Replacing the long-range repulsion in an acyclic C₁₁H₁₃ radical by a short-range lower bound

The molecule is C₁₁H₁₃, with the SMILES [CH2]C(C=CC=C)=CC=CC=C. Its 11 carbons, numbered in that order, have one π orbital each, and the 10 bonds are 1–2–3–4–5–6, 7–8–9–10–11 and 2–7. The Hamiltonian is H = −t Σ hᵢⱼ + U Σ nᵢ↑nᵢ↓ + Σ Vᵢⱼ(nᵢ − 1)(nⱼ − 1), where hᵢⱼ = Σσ (c†ᵢσ cⱼσ + h.c.) hops along a bond. Here t = 2.4 eV and U = 11.13 eV. The geometry is idealized as flat, with bonds of 1.4 Å and 120° angles; 7–2–3–4, 3–2–7–8, 2–3–4–5, 3–4–5–6, 2–7–8–9, 7–8–9–10 and 8–9–10–11 are trans. The last sum has each pair of atoms once. At r Å apart, Vᵢⱼ is the Mataga–Nishimoto form U/(1 + Ur/14.4) rounded to 0.01 eV, which at the shortest distances gives 5.35 eV at 1.40 Å, 3.87 eV at 2.425 Å and 3.52 eV at 2.80 Å.

E₀ is the lowest energy of this finite Pariser–Parr–Pople model with 11 π electrons. How much of the repulsion can a short-range model keep, while staying below it as an operator?

Bounds are rounded outwards (lower ones down, upper ones up), and the uniform repulsion W is rounded down. Errors come from the printed numbers.

Up to one-body terms the repulsion is ½Σᵢⱼ Vᵢⱼnᵢnⱼ, with Vᵢᵢ = U. Some of its rows are:
atom 1: 11.13, 5.35, 3.87, 3.52, 2.62, 2.27, 3.87, 3.52, 2.62, 2.27, 1.87
atom 2: 5.35, 11.13, 5.35, 3.87, 2.88, 2.34, 5.35, 3.87, 2.88, 2.34, 1.95
atom 3: 3.87, 5.35, 11.13, 5.35, 3.87, 2.88, 3.87, 2.88, 2.34, 1.95, 1.68
atom 4: 3.52, 3.87, 5.35, 11.13, 5.35, 3.87, 2.88, 2.34, 1.95, 1.68, 1.47
atom 5: 2.62, 2.88, 3.87, 5.35, 11.13, 5.35, 2.34, 1.95, 1.68, 1.47, 1.31
atom 6: 2.27, 2.34, 2.88, 3.87, 5.35, 11.13, 1.95, 1.68, 1.47, 1.31, 1.18

Put xᵢ = nᵢ − 1, so that Σxᵢ = 0; all eigenvalues below are on such neutral vectors. If V − W is positive semidefinite on them, dropping ½x·(V − W)x can only lower the energy. This is Onsager's argument, and it leaves the repulsion W and a one-body potential. The simpler model's ground state, tried in the full H, also gives an upper bound. A uniform on-site W can be as large as V's least eigenvalue, 4.715 eV, whose charge pattern is (0.30, −0.66, 0.39, −0.27, 0.11, −0.05, 0.39, −0.27, 0.10, −0.03, −0.02). With W = 4.71 eV, the dropped term's mean in H's numerical ground state is spread over V's eigenvectors as follows.

eigenvalue v | ⟨x²⟩ along it | ½(v − 4.71)⟨x²⟩
4.715 | 0.5267 | 0.001
5.001 | 0.4986 | 0.073
5.131 | 0.4611 | 0.097
5.464 | 0.4228 | 0.159
5.998 | 0.3916 | 0.252
6.799 | 0.2942 | 0.307
7.661 | 0.1801 | 0.266
8.861 | 0.1322 | 0.274
12.838 | 0.0743 | 0.302
17.967 | 0.0253 | 0.168

A small semidefinite program then chooses, for each of three ranges, a W that is positive semidefinite on neutral vectors and makes that mean nearly least, and V − W ⪰ 0 is checked exactly after rounding. The table has each entry where some W isn't 0.

atom or pair | V | W on-site | W up to one bond | W up to two bonds
1 | 11.13 | 6.39 | 6.86 | 7.24
2 | 11.13 | 3.15 | 6.12 | 6.87
3 | 11.13 | 5.72 | 5.83 | 6.99
4 | 11.13 | 4.41 | 5.52 | 6.85
5 | 11.13 | 4.59 | 6.37 | 8.06
6 | 11.13 | 6.34 | 7.76 | 8.70
7 | 11.13 | 5.87 | 5.92 | 7.21
8 | 11.13 | 4.10 | 6.08 | 6.06
9 | 11.13 | 5.65 | 5.50 | 8.06
10 | 11.13 | 4.13 | 5.98 | 8.59
11 | 11.13 | 6.92 | 8.00 | 9.45
1–2 | 5.35 | 0 | 0.86 | 1.46
2–3 | 5.35 | 0 | 0.78 | 1.43
2–7 | 5.35 | 0 | 0.80 | 1.55
3–4 | 5.35 | 0 | 0.45 | 1.23
4–5 | 5.35 | 0 | 0.50 | 1.87
5–6 | 5.35 | 0 | 1.46 | 2.72
7–8 | 5.35 | 0 | 0.77 | 1.08
8–9 | 5.35 | 0 | 0.62 | 1.44
9–10 | 5.35 | 0 | 0.27 | 2.68
10–11 | 5.35 | 0 | 1.37 | 3.32
1–3 | 3.87 | 0 | 0 | 0.18
1–7 | 3.87 | 0 | 0 | 0.36
2–4 | 3.87 | 0 | 0 | 0.22
2–8 | 3.87 | 0 | 0 | 0.11
3–5 | 3.87 | 0 | 0 | 0.53
3–7 | 3.87 | 0 | 0 | 0.61
4–6 | 3.87 | 0 | 0 | 0.82
7–9 | 3.87 | 0 | 0 | 0.56
8–10 | 3.87 | 0 | 0 | 0.38
9–11 | 3.87 | 0 | 0 | 1.69

Each interacting model's energy is certified by Barta's inequality in Lieb's cone of spin-reflection-positive states, in about 1.4 s. The best determinant found gives −16.331 eV, which is 2.165 eV above the last row's upper bound. Errors are measured from that bound, as shares of this correlation energy.

W | largest eigenvalue of V − W | dropped term's mean in H's state | Σ⟨nᵢ↑nᵢ↓⟩ in the simpler model | E₀ ≥ | E₀ ≤ | lower bound's error
none (Hartree) | 17.97 | 8.981 | 2.69 | −31.150 | −14.494 | 584%
uniform on-site | 13.26 | 1.899 | 1.77 | −20.666 | −18.157 | 100%
on-site | 12.84 | 1.370 | 1.68 | −20.052 | −18.260 | 72%
up to one bond | 10.41 | 0.703 | 1.60 | −19.258 | −18.426 | 35%
up to two bonds | 5.86 | 0.293 | 1.54 | −18.801 | −18.485 | 14%
all of V | 0.00 | 0.000 | 1.50 | −18.497 | −18.496 | –

Cutting V off in the fluctuations x, while keeping the one-body potential, isn't safe. Taking U alone or U and the bonds' Vᵢⱼ as W leaves least eigenvalues of −6.42 and −7.75 eV in V − W, and gives energies of about −12.594 and −18.487 eV, both above E₀.